A few dressed operators in place of all of T1 and T2: 12 electrons in 8 orbitals of CuCl(CH)⁻ with its Cu–Cl bond stretched to 3.35 Å

CuCl(CH)⁻, bent to 120°, with its Cu–Cl bond stretched from 2.13 to 3.35 Å. It lies in the xy plane. Bond lengths in Å: Cu–C 1.64. We keep 12 electrons in 8 atom-centred combinations of RHF/def2-SVP orbitals, and freeze the other 42. They are 1 = s(Cu), 2 = sp(C→Cu), 3 = d(Cu), 4 = p(Cl), 5 = p′(Cl), 6 = pz(Cl), 7 = pz(C), 8 = p(C).

H = Σ h_pq E_pq + ½ Σ (pq|rs)(E_pq E_rs − δ_qr E_ps), where E_pq = a_p†a_q + b_p†b_q, and a and b annihilate up and down electrons. Our bounds are for this finite model, defined by these rounded integrals, with h_pq = h_qp, (pq|rs) = (qp|rs) = (rs|pq) and all others zero. Repulsion integrals under 2 were replaced by their mean field. All energies are in millihartree.
h11 = −2542, h22 = −3503, h33 = −3634, h44 = −3237, h55 = −3221, h66 = −3212, h77 = −2821, h88 = −2983, h12 = −236, h13 = 273, h14 = −18, h15 = 14, h18 = 32, h23 = 115, h24 = −16, h25 = −1, h28 = 47, h34 = −11, h35 = 3, h38 = 1, h45 = 14, h48 = 1, h58 = −4
(11|11) = 300, (11|22) = 280, (11|33) = 404, (11|44) = 166, (11|55) = 158, (11|66) = 157, (11|77) = 241, (11|88) = 248, (22|22) = 672, (22|33) = 396, (22|44) = 134, (22|55) = 131, (22|66) = 128, (22|77) = 506, (22|88) = 555, (33|33) = 949, (33|44) = 165, (33|55) = 156, (33|66) = 154, (33|77) = 300, (33|88) = 332, (44|44) = 509, (44|55) = 455, (44|66) = 456, (44|77) = 123, (44|88) = 126, (55|55) = 516, (55|66) = 459, (55|77) = 121, (55|88) = 124, (66|66) = 518, (66|77) = 119, (66|88) = 121, (77|77) = 493, (77|88) = 483, (88|88) = 591
(12|12) = 11, (13|13) = 40, (14|14) = 2, (17|17) = 13, (18|18) = 6, (23|23) = 10, (27|27) = 77, (28|28) = 82, (37|37) = 2, (38|38) = 2, (45|45) = 29, (46|46) = 29, (56|56) = 29, (78|78) = 25
(11|13) = −29, (11|23) = 5, (11|24) = −2, (11|45) = −4, (22|12) = 28, (22|13) = −26, (22|14) = −5, (22|23) = −41, (22|24) = 7, (22|25) = −2, (22|45) = −3, (22|48) = 2, (22|58) = −2, (33|12) = 5, (33|13) = −144, (33|14) = −3, (33|18) = 2, (33|23) = 25, (33|24) = −2, (33|28) = −3, (33|34) = 9, (33|38) = 4, (33|45) = −5, (44|12) = −8, (44|13) = −4, (44|18) = −6, (44|23) = 2, (44|24) = 5, (44|28) = −6, (44|45) = 2, (55|12) = −7, (55|13) = −3, (55|18) = −6, (55|23) = 2, (55|24) = 4, (55|28) = −7, (55|45) = 2, (66|12) = −7, (66|13) = −3, (66|18) = −6, (66|23) = 2, (66|24) = 4, (66|28) = −6, (66|45) = 2, (66|67) = −2, (77|12) = 25, (77|13) = −8, (77|14) = −4, (77|23) = −18, (77|24) = 4, (77|28) = −2, (77|45) = −3, (77|48) = 2, (88|12) = 23, (88|13) = −17, (88|14) = −4, (88|23) = −21, (88|24) = 5, (88|28) = −5, (88|45) = −3, (88|48) = 3, (88|58) = −2
(12|13) = 2, (12|14) = −2, (12|23) = −3, (13|23) = −5, (13|34) = −2, (17|27) = 18, (17|37) = 4, (18|28) = 11, (27|37) = 3

Can we bound the energy E of the lowest singlet to within 0.05 with a few well-chosen sums of cubic operators? The variational 2-RDM (two-electron reduced density matrix) lower bound, or bootstrap, is a semidefinite program. Its unknowns are the one- and two-body moments (expectation values), and it minimizes ⟨H⟩ under conditions that the true state meets. The moments that it finds, the minimizer, need not be those of any state. They can be taken real, and averaged over spin rotations and the changes of orbitals' signs that leave H unchanged. We start with the sum rules ⟨N⟩ = 12, ⟨E_pq N⟩ = 12⟨E_pq⟩ and ⟨S²⟩ = 0, and with ⟨O†O⟩ ≥ 0 for every O that removes two electrons (the P condition), adds two (Q) or moves one (G). The three-index conditions T1 and T2 are large, so we impose them only on a few chosen operators, such as eigenvectors of their matrices at the current minimizer. Each can give a separate inequality, or a row of a small matrix, which covers their combinations too. At each step we try further conditions, shortlist them by their results, and from that list keep the cheapest that meets the target, or else the cheapest that gains at least half as much as the best.

For orbital 1, say, α1 = a1†a1, β1 = b1†b1, α1′ = 1 − α1, n1 = E11, m1 = 2 − n1, q1 = n1 − 1, S1 is its spin, and z1 projects on zero occupation. A configuration lists the number of electrons in each orbital. The upper bound comes from a trial state, here the lowest singlet eigenvector, at −20977.085. Its main configurations, with their weights rounded down, are 02222220 58.0%, 11222220 30.5%, 12212220 3.5%, 20222220 2.2%, 02222202 1.7%, 11222202 1.2%. Numbers are computed in floating point unless they are called proved. Proved bounds are rounded outwards. Unproved energies and gains can be off by 1 in their last digit, as we round them so that they add up. Working uses the printed numbers, an expectation value given without working uses the unrounded moments, and a 0 may be a small number rounded.

Step 1. P, Q and G give −20978.184, which leaves a gap of 1.099. We show a few of the moments, rounded, in units of 10⁻⁴. We mostly pick ones that differ a lot from the trial state's, or that a test below depends on.
moment | meaning | trial state | minimizer
m7 | holes in pz(C) | 655 | 745
n8 | electrons in p(C) | 790 | 890
m7n8 | holes in pz(C) times electrons in p(C) | 1306 | 1485
S1·S8 | spin correlation of s(Cu) and p(C) | −2 | −26
E32 | an electron from sp(C→Cu) to d(Cu) | −90 | −110
E82² | a pair from sp(C→Cu) to p(C) | −1121 | −1136
E87² | a pair from pz(C) to p(C) | −3520 | −3675
Against the trial state, the minimizer changes the terms of H that move no electrons by +0.02. Among the others, it saves most on moving an electron from sp(C→Cu) to d(Cu) (−0.54), then a pair from pz(C) to p(C) (−0.39).

Erdahl's T1 condition is ⟨O†O + OO†⟩ ≥ 0 for any sum O of products of three annihilators. The three-body terms cancel. T2 is like T1, but for products of a creator followed by two annihilators.
We count one eigenvector for each spin multiplet, and mark the quartets with a star. T1's lowest eigenvalues are −33, −25, −14, −13, −10, −8.0, −5.3, −4.1, −3.7, −2.2, −2.1, −0.3. T2's lowest eigenvalues are −57, −47, −40, −35, −32, −27*, −26, −25, −24, −22, −21*, −21. The lowest eigenvector of T2 begins 0.74 a1†b8a8 − 0.28 a2†b8a8 + 0.22 b1†b2b1 + 0.21 a1†b2a1 + 0.21 a8†a8b2. These terms carry 76% of its weight, and on their own give ⟨O†O + OO†⟩ = 537, so the small terms are what makes it negative.

To find the numbered tests, we scan thousands of simple three-index inequalities at the minimizer, and pick a few that it breaks, favouring short ones with a large estimated gain.

(1) This tests the amplitude for moving a pair from sp(C→Cu) to p(C) with the T1 operators u = a7a8b8 and v = a2b2a7, writing (u,v) for ⟨u†v + vu†⟩.
(u,u) = ⟨α7α8β8 + α7′α8′β8′⟩ = ⟨α7′ − α7′α8 − α7′β8 + α8β8⟩ = 372 − 372 − 370 + 406 = 36
(v,v) = ⟨α2β2α7 + α2′β2′α7′⟩ = ⟨1 − α2′ − β2′ − α7′ + α2′β2′ + α2′α7′ + β2′α7′⟩ = 10000 − 1955 − 1955 − 372 + 277 + 103 + 108 = 6206
(u,v) = ⟨a8†b8†b2a2⟩ = −568
For O = 11u + v, (O,O) = 121(36) + 6206 + 22(−568) = −1934, which is impossible. The trial state gives 321.

T2′ extends T2 by letting each of its two squares add its own single annihilators, on any of the same orbitals, to O. Braces limit O to some orbitals. Eigenvectors halfway to the trial state are taken at the mean of its moments and the minimizer's.
A condition's cost is its number of Lagrange multipliers: one for an equation or inequality, and r(r + 1)/2 for each spin block with r rows, which makes 6304 for P, Q and G. Its gain is the rise in the bound when we add it and solve again.
condition | cost | gain
lowest T1 eigenvector | 1 | 0.165
(1) with any coefficients | 3 | 0.114
10 lowest T1 eigenvectors as separate inequalities | 10 | 0.293
10 lowest T2 eigenvectors as separate inequalities | 10 | 0.532
20 lowest T2 eigenvectors as separate inequalities | 20 | 0.558
7 lowest T1 eigenvectors halfway to the trial state as one matrix | 28 | 0.328
10 lowest T2 eigenvectors as one matrix | 46 | 0.567
10 lowest T2 eigenvectors halfway to the trial state as one matrix | 46 | 0.701
10 lowest T1 eigenvectors as one matrix | 55 | 0.380
T1 on {1,2,7,8} | 220 | 0.187
T2′ on the commutators [H, a_p] | 300 | 0.000
We keep the 10 lowest T2 eigenvectors as separate inequalities, and the gap falls to 0.567.

Step 2. The unit is now 10⁻⁵.
moment | meaning | trial state | minimizer
z7 | pz(C) empty | 3272 | 3552
S1·S8 | spin correlation of s(Cu) and p(C) | −24 | −180
S2·S8 | spin correlation of sp(C→Cu) and p(C) | 17 | 140
S7·S8 | spin correlation of pz(C) and p(C) | 0 | −78
E32 | an electron from sp(C→Cu) to d(Cu) | −896 | −1030

T1's lowest eigenvalues are −109, −97, −90, −66, −54, −23, −14, −6.5, −0.3. T2's lowest eigenvalues are −176, −156, −138*, −133, −128, −125, −114, −99*, −96, −92, −86*, −85. The lowest eigenvector of T2 begins 0.45 a1†b8a8 + 0.26 a8†b8a8 + 0.25 b1†b2b1 − 0.18 a2†b8a8 − 0.18 a1†b8a1. These terms carry 40% of its weight, and on their own give ⟨O†O + OO†⟩ = 3727.

(2) This tests a diagonal element of T2 on pz(C) and p(C), with u = b7†a7a8.
(u,u) = ⟨α7β7′α8 + α7′β7α8′⟩ = ⟨α7′ − α7′β7′ − α7′α8 + β7′α8⟩ = 3581 − 3552 − 3576 + 3524 = −23, which is impossible. The trial state gives 0.1.

Three sets in braces give the orbitals for each of O's three factors.
To search for good orbitals for a type of condition, we estimate the gains of many choices, solve with up to three of the most promising, and list the best. Other candidates may just take the orbitals of a numbered test. In all we solve with 10 conditions, and list 9.
condition | cost | gain
lowest T1 eigenvector | 1 | 0.013
lowest T2 eigenvector | 1 | 0.013
(2) alone | 1 | 0.006
9 lowest T1 eigenvectors as separate inequalities | 9 | 0.050
10 lowest T2 eigenvectors as separate inequalities | 10 | 0.095
10 lowest T2 eigenvectors as one matrix | 39 | 0.155
9 lowest T1 eigenvectors as one matrix | 45 | 0.069
T2 on {1,2,3}†{3}{1,2} | 99 | 0.018
10 lowest T2 eigenvectors in one matrix with those kept | 159 | 0.246
We keep the 10 lowest T2 eigenvectors as one matrix, and the gap falls to 0.412.

Step 3.
moment | meaning | trial state | minimizer
z2 | sp(C→Cu) empty | 2912 | 2966
q1m7 | excess electrons in s(Cu) times holes in pz(C) | −3130 | −2571
q1n8 | excess electrons in s(Cu) times electrons in p(C) | −4252 | −3588
E82² | a pair from sp(C→Cu) to p(C) | −11214 | −11592
E12n1 | an electron from sp(C→Cu) to s(Cu), times electrons in s(Cu) | 14425 | 14548

T1's lowest eigenvalues are −148, −82, −29, −28, −23, −18, −10, −7.5, −3.0, −1.9. T2's lowest eigenvalues are −139, −128, −96*, −91, −90, −84, −80*, −75, −67, −66, −59, −56. The lowest eigenvector of T1 begins 0.67 b8a8b2 − 0.37 b2b1a1 + 0.30 a3b2b1 + 0.30 b8a8b1 − 0.22 b3b2a1. These terms carry 81% of its weight, and on their own give ⟨O†O + OO†⟩ = 2573.

(3) This tests the amplitude for moving an electron from sp(C→Cu) to s(Cu) with the T2 operators u = b2†a1a2, v = b1†a1a2 and w = b4†a1a2.
(u,u) = ⟨α1α2β2′ + α1′α2′β2⟩ = ⟨α2′ − α1α2′ + α1β2′ − α2′β2′⟩ = 534
(v,v) = ⟨α1β1′α2 + α1′β1α2′⟩ = ⟨α1 − α1β1 − α1α2′ + β1α2′⟩ = 2116
(w,w) = ⟨α1α2β4′ + α1′α2′β4⟩ = ⟨α2′ − α1α2′ + α1β4′ − α2′β4′⟩ = 483
(u,v) = ⟨−b1†b2α1 + b1†b2α2′⟩ = −1067
(u,w) = ⟨−b4†b2α1 + b4†b2α2′⟩ = 65
(v,w) = ⟨−b1†b4α1 + b1†b4α2′⟩ = −38
For O = 10u + 5v − w, (O,O) = 100(534) + 25(2116) + 483 + 100(−1067) − 20(65) − 10(−38) = −837, which is impossible. The trial state gives 1177.

We solve with 10 conditions, and list 9.
condition | cost | gain
lowest T1 eigenvector | 1 | 0.049
(3) with any coefficients | 6 | 0.004
10 lowest T1 eigenvectors as separate inequalities | 10 | 0.057
10 lowest T2 eigenvectors as separate inequalities | 10 | 0.061
10 lowest T2 eigenvectors as one matrix | 39 | 0.084
10 lowest T2 eigenvectors halfway to the trial state as one matrix | 39 | 0.114
10 lowest T1 eigenvectors as one matrix | 55 | 0.071
T2 on {1,2}†{1,3}{2,4} | 172 | 0.015
10 lowest T2 eigenvectors in one matrix with those kept | 340 | 0.158
We keep the 10 lowest T2 eigenvectors halfway to the trial state as one matrix, and the gap falls to 0.298.

Step 4.
moment | meaning | trial state | minimizer
m7 | holes in pz(C) | 6545 | 7574
n8 | electrons in p(C) | 7897 | 8836
S1·S2 | spin correlation of s(Cu) and sp(C→Cu) | −23931 | −23988
E87² | a pair from pz(C) to p(C) | −35197 | −37215
E12n8 | an electron from sp(C→Cu) to s(Cu), times electrons in p(C) | 5639 | 6413
Against the trial state, the minimizer changes the terms of H that move no electrons by +0.295. Among the others, it saves most on moving a pair from pz(C) to p(C) (−0.505).

T1's lowest eigenvalues are −99, −32, −23, −19, −18, −7.4, −1.4, −0.7. T2's lowest eigenvalues are −79, −76, −72, −62*, −57, −56, −50, −49*, −44, −39*, −38, −37*. The lowest eigenvector of T1 begins 0.68 b8a8b2 − 0.40 b2b1a1 + 0.30 b8a8b1 + 0.21 a3b2b1 − 0.20 b3b1a1. These terms carry 80% of its weight, and on their own give ⟨O†O + OO†⟩ = 2284.

(4) This tests the amplitude for moving an electron from sp(C→Cu) to s(Cu) with the T2 operators u = b2†a1a2, v = b1†a1a2 and w = b8†a2a8.
(u,u) = ⟨α1α2β2′ + α1′α2′β2⟩ = ⟨α2′ − α1α2′ + α1β2′ − α2′β2′⟩ = 531
(v,v) = ⟨α1β1′α2 + α1′β1α2′⟩ = ⟨α1 − α1β1 − α1α2′ + β1α2′⟩ = 2117
(w,w) = ⟨α2α8β8′ + α2′α8′β8⟩ = ⟨α8 − α2′α8 + α2′β8 − α8β8⟩ = 312
(u,v) = ⟨−b1†b2α1 + b1†b2α2′⟩ = −1063
(u,w) = ⟨a1†b8†b2a8⟩ = 14
(v,w) = ⟨a1†b8†b1a8⟩ = 68
For O = 6u + 3v − w, (O,O) = 36(531) + 9(2117) + 312 + 36(−1063) − 12(14) − 6(68) = −363, which is impossible. The trial state gives 548. Mixing in 363/911 ≈ 40% of the trial state would repair it, so alone it can close at most that much of the gap.

condition | cost | gain
(4) alone | 1 | 0.005
8 lowest T1 eigenvectors as separate inequalities | 8 | 0.021
10 lowest T2 eigenvectors as separate inequalities | 10 | 0.042
5 lowest T1 eigenvectors halfway to the trial state as one matrix | 15 | 0.034
20 lowest T2 eigenvectors as separate inequalities | 20 | 0.054
10 lowest T2 eigenvectors as one matrix | 34 | 0.045
8 lowest T1 eigenvectors as one matrix | 36 | 0.035
T1 on {1,2,7,8} | 220 | 0.001
10 lowest T2 eigenvectors in one matrix with those kept | 564 | 0.147
We keep the 10 lowest T2 eigenvectors in one matrix with those kept, and the gap falls to 0.151.

Step 5.
moment | meaning | trial state | minimizer
m7 | holes in pz(C) | 6545 | 6931
n8 | electrons in p(C) | 7897 | 8296
S7·S8 | spin correlation of pz(C) and p(C) | 0 | −56
E87² | a pair from pz(C) to p(C) | −35197 | −36013
E17E27 | electrons from pz(C) to s(Cu) and from pz(C) to sp(C→Cu) | 1828 | 1406

T1's lowest eigenvalues are −49, −6.5, −5.8, −2.8, −1.0, −0.9. T2's lowest eigenvalues are −33, −29, −27, −26, −24, −21, −20, −19, −18*, −17, −15, −15*. The lowest eigenvector of T1 begins 0.70 b8a8b2 − 0.42 b2b1a1 + 0.31 b8a8b1 + 0.29 b8a8b3 − 0.18 b2a2b1. These terms carry 88% of its weight, and on their own give ⟨O†O + OO†⟩ = 2328.

condition | cost | gain
lowest T1 eigenvector | 1 | 0.007
lowest T2 eigenvector | 1 | 0.007
6 lowest T1 eigenvectors as separate inequalities | 6 | 0.010
3 lowest T1 eigenvectors halfway to the trial state as one matrix | 6 | 0.009
10 lowest T2 eigenvectors as separate inequalities | 10 | 0.018
6 lowest T1 eigenvectors as one matrix | 21 | 0.011
10 lowest T2 eigenvectors as one matrix | 46 | 0.022
10 lowest T2 eigenvectors in one matrix with those kept | 906 | 0.041
We keep the 10 lowest T2 eigenvectors as one matrix, and the gap falls to 0.129.

Step 6.
moment | meaning | trial state | minimizer
m7 | holes in pz(C) | 6545 | 6766
n8 | electrons in p(C) | 7897 | 8128
m3m7 | holes in d(Cu) times holes in pz(C) | 63 | 201
E87² | a pair from pz(C) to p(C) | −35197 | −35675
E17E27 | electrons from pz(C) to s(Cu) and from pz(C) to sp(C→Cu) | 1828 | 1605

T1's lowest eigenvalues are −36, −11, −6.0, −5.0, −1.4. T2's lowest eigenvalues are −17, −16, −13, −13, −12, −12*, −10, −9.8, −8.9*, −8.4, −8.3*, −7.4. The lowest eigenvector of T1 begins 0.74 b8a8b2 − 0.41 b2b1a1 + 0.33 b8a8b1 + 0.19 b7a7b2 − 0.18 b2a2b1. These terms carry 89% of its weight, and on their own give ⟨O†O + OO†⟩ = 101.

condition | cost | gain
5 lowest T1 eigenvectors as separate inequalities | 5 | 0.010
4 lowest T1 eigenvectors halfway to the trial state as one matrix | 10 | 0.009
10 lowest T2 eigenvectors as separate inequalities | 10 | 0.017
5 lowest T1 eigenvectors as one matrix | 15 | 0.010
10 lowest T2 eigenvectors halfway to the trial state as one matrix | 34 | 0.029
10 lowest T2 eigenvectors as one matrix | 39 | 0.022
T1 on {7}{1,2,8}{1,2,8} | 51 | 0.001
10 lowest T2 eigenvectors in one matrix with those kept | 1291 | 0.054
We keep the 10 lowest T2 eigenvectors halfway to the trial state as one matrix, and the gap falls to 0.100.

We stop here, at our limit of six steps.

These six additions cost 732, and fall short of the target. Leaving out each addition in turn would lose 0.000, 0.000, 0.000, 0.088, 0.025 and 0.029. For comparison, P, Q and G would leave 0.615 with all of T1 at a cost of 15792, or 0.015 with all of T2′ at a cost of 164856.

For the conditions that we kept, the Lagrange multipliers write H as a constant plus terms with nonnegative expectation values (a sum-of-squares certificate, too long to print). Rounding them and the trial state, checking in exact arithmetic and rounding the result outwards proves −20977.185 ≤ E ≤ −20977.085.
Evaluating the certificate in the trial state shows where the remaining gap is, rounded so as to add up: 0.004 in P, 0.018 in Q, 0.009 in G, 0.040 in step 4's addition, 0.024 in step 5's addition and 0.005 in step 6's addition. The other conditions have under 0.001 each.